Raising a 2-RDM bound without knowing the answer: 8 electrons in 6 orbitals of isodiazene with its N1–N2 bond stretched to 1.35 Å

Isodiazene (H₂N₂, SMILES [NH2+]=[N-], with its heavy atoms numbered from the left), with its N1–N2 bond stretched from 1.19 to 1.35 Å. It lies in the yz plane. Bond lengths in Å: N1–H4 1.06. We keep 8 electrons in 6 atom-centred combinations of RHF/6-31G* orbitals, and freeze the other 8. They are 1 = sp(N1→H4), 2 = s(H4), 3 = s(N2), 4 = px(N1), 5 = px(N2), 6 = p(N2).

H = Σ h_pq E_pq + ½ Σ (pq|rs)(E_pq E_rs − δ_qr E_ps), where E_pq = a_p†a_q + b_p†b_q, and a and b annihilate up and down electrons. Our bounds are for this finite model, defined by these rounded integrals, with h_pq = h_qp, (pq|rs) = (qp|rs) = (rs|pq) and all others zero. Repulsion integrals under 2 were replaced by their mean field. All energies are in millihartree.
h11 = −3723, h22 = −2574, h33 = −3857, h44 = −3401, h55 = −3642, h66 = −3575, h12 = −404, h13 = 25, h16 = −76, h23 = −23, h26 = 8, h36 = −21, h45 = −45
(11|11) = 951, (11|22) = 520, (11|33) = 287, (11|44) = 691, (11|55) = 328, (11|66) = 331, (22|22) = 783, (22|33) = 211, (22|44) = 393, (22|55) = 232, (22|66) = 237, (33|33) = 741, (33|44) = 301, (33|55) = 667, (33|66) = 640, (44|44) = 686, (44|55) = 349, (44|66) = 340, (55|55) = 731, (55|66) = 630, (66|66) = 673
(12|12) = 16, (14|14) = 73, (16|16) = 4, (24|24) = 6, (34|34) = 2, (35|35) = 120, (36|36) = 115, (45|45) = 6, (56|56) = 35
(11|12) = 4, (11|13) = 6, (11|16) = −25, (11|23) = −8, (11|36) = 7, (11|45) = −19, (22|12) = 30, (22|13) = 2, (22|16) = −10, (22|23) = −12, (22|36) = 12, (22|45) = −4, (33|12) = −4, (33|23) = 5, (33|26) = 5, (33|36) = −4, (33|45) = −22, (44|12) = −10, (44|13) = 3, (44|16) = −8, (44|23) = −6, (44|26) = −2, (44|45) = −12, (55|12) = −5, (55|13) = −4, (55|16) = 4, (55|23) = 3, (55|26) = 4, (55|36) = −2, (55|45) = −16, (66|12) = −5, (66|13) = −4, (66|16) = 5, (66|23) = 3, (66|26) = 4, (66|36) = −2, (66|45) = −12
(12|36) = 3, (13|36) = −3, (14|15) = −6, (14|24) = 6, (14|34) = −3, (14|35) = 6, (14|46) = −2, (14|56) = 3, (15|35) = −4, (16|36) = −4, (16|45) = 2, (24|35) = 3, (25|35) = 2, (26|36) = 3, (34|35) = −10

We want a good lower bound on the energy E of the lowest singlet, and will compare with a trial state only at the end. The variational 2-RDM (two-electron reduced density matrix) lower bound, or bootstrap, is a semidefinite program. Its unknowns are the one- and two-body moments (expectation values), and it minimizes ⟨H⟩ under conditions that the true state meets. The moments that it finds, the minimizer, need not be those of any state. They can be taken real, and averaged over spin rotations and the changes of orbitals' signs that leave H unchanged. We start with the sum rules ⟨N⟩ = 8, ⟨E_pq N⟩ = 8⟨E_pq⟩ and ⟨S²⟩ = 0, and with ⟨O†O⟩ ≥ 0 for every O that removes two electrons (the P condition), adds two (Q) or moves one (G). At each step we try further conditions, going on to larger ones, up to a limit, if none gains much. We shortlist them by their results, and from that list keep the cheapest that gains at least nine tenths as much as the best.

For orbital 1, say, α1 = a1†a1, β1 = b1†b1, α1′ = 1 − α1, n1 = E11, m1 = 2 − n1, q1 = n1 − 1, and S1 is its spin. Numbers are computed in floating point unless they are called proved. Proved bounds are rounded outwards. Unproved energies and gains can be off by 1 in their last digit, as we round them so that they add up. Working uses the printed numbers, an expectation value given without working uses the unrounded moments, and a 0 may be a small number rounded.

Step 1. P, Q and G give −17168.339. We show a few of the moments, rounded, in units of 10⁻⁴.
moment | meaning | minimizer
q4 | excess electrons in px(N1) | 5092
q5 | excess electrons in px(N2) | −4761
q1 | excess electrons in sp(N1→H4) | 2627
q4q5 | excess electrons in px(N1) times excess electrons in px(N2) | −5166
q1q2 | excess electrons in sp(N1→H4) times excess electrons in s(H4) | −4076
q1q4 | excess electrons in sp(N1→H4) times excess electrons in px(N1) | 928
S1·S2 | spin correlation of sp(N1→H4) and s(H4) | −3989
S4·S5 | spin correlation of px(N1) and px(N2) | −3376
S2·S6 | spin correlation of s(H4) and p(N2) | −298
E21 | an electron from sp(N1→H4) to s(H4) | 9177
E54 | an electron from px(N1) to px(N2) | 7945
E21² | a pair from sp(N1→H4) to s(H4) | 3424

Erdahl's T1 condition is ⟨O†O + OO†⟩ ≥ 0 for any sum O of products of three annihilators. The three-body terms cancel. T2 is like T1, but for products of a creator followed by two annihilators. The negative eigenvalues of the whole T1 matrix, over spin orbitals, add up to −551 in those units, with most weight on products of the orbitals 124 (20%), 556 (14%), 245 (5%) and 455 (5%). Those of T2 add up to −4584, led by 4†56 (5%), 5†24 (5%), 5†12 (4%) and 4†45 (3%).

To find the numbered tests, we scan thousands of simple inequalities at the minimizer, and pick a few that it breaks, favouring short ones with a large estimated gain.

(1) This tests the amplitude for moving an electron from p(N2) to sp(N1→H4) with the T1 operators u = a1a2b4, v = a2b4a6 and w = a2a3b4, writing (u,v) for ⟨u†v + vu†⟩.
(u,u) = ⟨α1α2β4 + α1′α2′β4′⟩ = ⟨1 − α1 − α2 − β4 + α1α2 + α1β4 + α2β4⟩ = 10000 − 6314 − 3986 − 7546 + 301 + 4588 + 3089 = 132
(v,v) = ⟨α2β4α6 + α2′β4′α6′⟩ = ⟨α6′ + α2β4 − α2α6′ − β4α6′⟩ = 364 + 3089 − 312 − 182 = 2959
(w,w) = ⟨α2α3β4 + α2′α3′β4′⟩ = ⟨α3′ − α2α3′ + α2β4 − α3′β4⟩ = 101 − 63 + 3089 − 89 = 3038
(u,v) = ⟨−a1†a6 + a1†a6α2 + a1†a6β4⟩ = −909 + 909 + 607 = 607
(u,w) = ⟨a1†a3 − a1†a3α2 − a1†a3β4⟩ = −313 − (−317) − (−225) = 229
(v,w) = ⟨a6†a3 − a6†a3α2 − a6†a3β4⟩ = 87 − 88 − 50 = −51
For O = 14u − 3v − w, (O,O) = 196(132) + 9(2959) + 3038 − 84(607) − 28(229) + 6(−51) = −2165, which is impossible.

(2) This tests the amplitude for moving an electron from p(N2) to s(H4) with the T2 operators u = b5†a1a2, v = b5†a1a6 and w = b5†a2a3.
(u,u) = ⟨α1α2β5′ + α1′α2′β5⟩ = ⟨β5 + α1α2 − α1β5 − α2β5⟩ = 2620 + 301 − 1822 − 981 = 118
(v,v) = ⟨α1β5′α6 + α1′β5α6′⟩ = ⟨α1 − α1β5 − α1α6′ + β5α6′⟩ = 6314 − 1822 − 324 + 222 = 4390
(w,w) = ⟨α2α3β5′ + α2′α3′β5⟩ = ⟨α2 − α2α3′ − α2β5 + α3′β5⟩ = 3986 − 63 − 981 + 82 = 3024
(u,v) = ⟨a2†a6α1 − a2†a6β5⟩ = −1163 − (−424) = −739
(u,w) = ⟨−a1†a3α2 + a1†a3β5⟩ = −(−317) + (−86) = 231
(v,w) = ⟨a1†a6†a3a2⟩ = −10
For O = 12u + 2v − w, (O,O) = 144(118) + 4(4390) + 3024 + 48(−739) − 24(231) − 4(−10) = −3400, which is impossible.

T2′ extends T2 by letting each of its two squares add its own single annihilators, on any of the same orbitals, to O. Braces limit O to some orbitals. Three sets in braces give the orbitals for each of O's three factors. Doublet or quartet limits O to that spin. We can ask that a few orbitals have a positive reduced density matrix, with only the electron numbers and spins that the other orbitals can complete. Its higher moments are new unknowns, shared with any other condition on those orbitals.
A condition's cost is its number of Lagrange multipliers: one for an equation or inequality, and r(r + 1)/2 for each spin block with r rows, which makes 2034 for P, Q and G. Its least eigenvalue is that of its matrix at the current minimizer, in the moments' units, with a row for each distinct product of operators. Its gain is the rise in the bound when we add it and solve again. A density matrix has a row for each allowed state. Higher moments are chosen to make the least eigenvalue as large as possible, even where kept conditions share them.
To search for good orbitals for a type of condition, we estimate the gains of many choices, solve with up to three of the most promising, and list the best. Other candidates may just take the orbitals of a numbered test. In all we solve with 24 conditions, and list 12.
condition | cost | least eigenvalue | gain
(1) alone | 1 | – | 0.050
(2) with any coefficients | 6 | −23 | 0.135
density matrix of {1,2} | 15 | 0.21 | 0.000
T2 on {1,2} | 39 | 7.7 | 0.000
quartet T2 on {1,4,5}†{4,6}{5,6} | 45 | −20 | 0.211
T2 on {5}†{1,3}{2,6} | 46 | −24 | 0.150
quartet T1 on {1,2,3,4,5} | 55 | 28 | 0.000
T2′ on {4,5}†{2}{4,5} | 115 | −37 | 0.206
T1 on {1,2,4,6} | 220 | −37 | 0.731
density matrices of {1,2,4}, {2,4,5} and {4,5,6} | 273 | −4.7 | 1.436
T2 on {4,5}†{2,5}{1,2,6} | 308 | −45 | 1.187
T2′ on {2,4,5}†{2,5}{2,6} | 480 | −51 | 1.164
We keep the density matrices of {1,2,4}, {2,4,5} and {4,5,6}, and the bound rises to −17166.903.

Step 2. From here on we mostly pick moments that have changed a lot, or that a test below depends on.
moment | meaning | last minimizer | minimizer
q1q2 | excess electrons in sp(N1→H4) times excess electrons in s(H4) | −4076 | −4115
S2·S4 | spin correlation of s(H4) and px(N1) | −163 | −112
S2·S5 | spin correlation of s(H4) and px(N2) | 148 | 85
E16 | an electron from p(N2) to sp(N1→H4) | 1817 | 1849
E21 | an electron from sp(N1→H4) to s(H4) | 9177 | 9187

The negative eigenvalues of T1 add up to −575, led by 556 (14%), 124 (13%), 455 (8%) and 155 (5%). Those of T2 add up to −5073, led by 5†24 (4%), 5†12 (3%), 4†56 (3%) and 6†12 (2%).

(3) This tests the amplitude for moving an electron from p(N2) to sp(N1→H4) with the T2 operators u = b5†a1a2, v = b5†a2a6 and w = b5†a1a3.
(u,u) = ⟨α1α2β5′ + α1′α2′β5⟩ = ⟨β5 + α1α2 − α1β5 − α2β5⟩ = 2592 + 303 − 1783 − 987 = 125
(v,v) = ⟨α2β5′α6 + α2′β5α6′⟩ = ⟨α2 − α2β5 − α2α6′ + β5α6′⟩ = 3982 − 987 − 307 + 215 = 2903
(w,w) = ⟨α1α3β5′ + α1′α3′β5⟩ = ⟨α1 − α1α3′ − α1β5 + α3′β5⟩ = 6315 − 70 − 1783 + 85 = 4547
(u,v) = ⟨−a1†a6α2 + a1†a6β5⟩ = −923 + 322 = −601
(u,w) = ⟨a2†a3α1 − a2†a3β5⟩ = 427 − 148 = 279
(v,w) = ⟨a2†a6†a3a1⟩ = −17
For O = 15u + 3v − w, (O,O) = 225(125) + 9(2903) + 4547 + 90(−601) − 30(279) − 6(−17) = −3559, which is impossible.

A triangle inequality says that the probabilities of an occupation pattern on three spin orbitals and of its opposite have a nonnegative sum.
We solve with 15 conditions, and list 8.
condition | cost | least eigenvalue | gain
(3) alone | 1 | – | 0.083
quartet T1 | 210 | 1.6 | 0.000
T2 on {4,5}†{2,5}{1,2,6} | 308 | −30 | 0.707
T2 on {1,2,6} | 423 | −29 | 0.170
all triangle inequalities | 440 | 9.0 | 0.000
density matrix of {1,4,5,6} | 507 | −2.3 | 1.768
T1 on {1,2,3,4,6} | 875 | −43 | 1.111
quartet T2 on {1,2,4,5,6}†{1,6}{2,3,4,5,6} | 1035 | −49 | 2.072
We keep quartet T2 on {1,2,4,5,6}†{1,6}{2,3,4,5,6}, and the bound rises to −17164.831.

Step 3.
moment | meaning | last minimizer | minimizer
S2·S5 | spin correlation of s(H4) and px(N2) | 85 | 115
S4·S6 | spin correlation of px(N1) and p(N2) | −73 | −16
S5·S6 | spin correlation of px(N2) and p(N2) | 29 | 8
E21 | an electron from sp(N1→H4) to s(H4) | 9187 | 9221
E54 | an electron from px(N1) to px(N2) | 7951 | 8026

The negative eigenvalues of T1 add up to −91, led by 155 (12%), 122 (11%), 112 (8%) and 124 (8%). Those of T2 add up to −1474, led by 1†12 (3%), 3†45 (3%), 5†12 (3%) and 2†12 (3%).

We solve with 20 conditions, and list 10.
condition | cost | least eigenvalue | gain
T2 on {1,2} | 39 | 8.6 | 0.000
quartet T1 | 210 | 0.92 | 0.000
T2′ on {1,2,3,6}†{2}{1,3} | 336 | −2.1 | 0.022
density matrix of {1,4,5,6} | 507 | −0.57 | 0.292
density matrix of {1,2,4,5} | 507 | −3.0 | 0.745
T1 on {1,2,4,5,6} | 875 | −8.2 | 0.180
T2 on {1,2,3,6} | 2380 | −18 | 0.150
all of T1 | 2695 | −21 | 0.345
T2′ on {1,2,3,4} | 2928 | −13 | 0.101
T2′ on {1,2,3,4,5}†{1,2,5}{1,2,3,4,5} | 7705 | −26 | 0.464
We keep the density matrix of {1,2,4,5}, and the bound rises to −17164.086.

Step 4.
moment | meaning | last minimizer | minimizer
m6 | holes in p(N2) | 624 | 583
S1·S4 | spin correlation of sp(N1→H4) and px(N1) | 139 | 122
S1·S5 | spin correlation of sp(N1→H4) and px(N2) | −145 | −131
E21 | an electron from sp(N1→H4) to s(H4) | 9221 | 9236
E54 | an electron from px(N1) to px(N2) | 8026 | 8040

The negative eigenvalues of T1 add up to −56, led by 455 (18%), 122 (13%), 112 (7%) and 115 (7%). Those of T2 add up to −388, led by 5†12 (7%), 4†12 (6%), 6†12 (4%) and 2†15 (3%).

We solve with 9 conditions, and list 6.
condition | cost | least eigenvalue | gain
density matrices of {1,2,3,6} and {2,3,4,5} | 1014 | −0.19 | 0.249
T2 on {1,2,3,6} | 2380 | −1.6 | 0.025
all of T1 | 2695 | −12 | 0.182
T2′ on {1,2,3,5,6}†{1,2}{1,2,3,5} | 2810 | −2.3 | 0.041
all of T2 | 27531 | −20 | 0.575
all of T2′ | 30201 | −27 | 0.575
We keep all of T2, and the bound rises to −17163.511.

We stop here, as the conditions have grown too costly.

How much is still missing? The bound has risen by 4.828, while the sum of T2's negative eigenvalues, in units of 10⁻⁴, has gone from −4584 to 0. But that sum can't see what T2 itself misses, so a small one doesn't mean a small gap. To know, we need an upper bound.
A configuration lists the number of electrons in each orbital. The upper bound comes from a trial state, here the lowest singlet eigenvector, at −17163.484. Its main configurations, with their weights rounded down, are 112202 28.9%, 112112 22.4%, 202202 15.7%, 202112 15.4%, 022202 5.9%, 022112 3.5%. So the gap was 4.855 and is now 0.027, with 99% of it closed.

These four additions cost 29346. Leaving out each addition in turn would lose 0.000, 0.000, 0.013 and 0.575. So quartet T2 on {1,2,4,5,6}†{1,6}{2,3,4,5,6}, for one, could now be dropped. For comparison, P, Q and G would leave 2.228 with all of T1 at a cost of 2695, or 0.040 with all of T2′ at a cost of 30201.

For the conditions that we kept, the Lagrange multipliers write H as a constant plus terms with nonnegative expectation values (a sum-of-squares certificate, too long to print). Rounding them and the trial state, checking in exact arithmetic and rounding the result outwards proves −17163.511 ≤ E ≤ −17163.484.
Evaluating the certificate in the trial state shows where the remaining gap is, rounded so as to add up: 0.001 in Q, 0.003 in the density matrix of {1,2,4,5} and 0.023 in all of T2. The other conditions have under 0.001 each.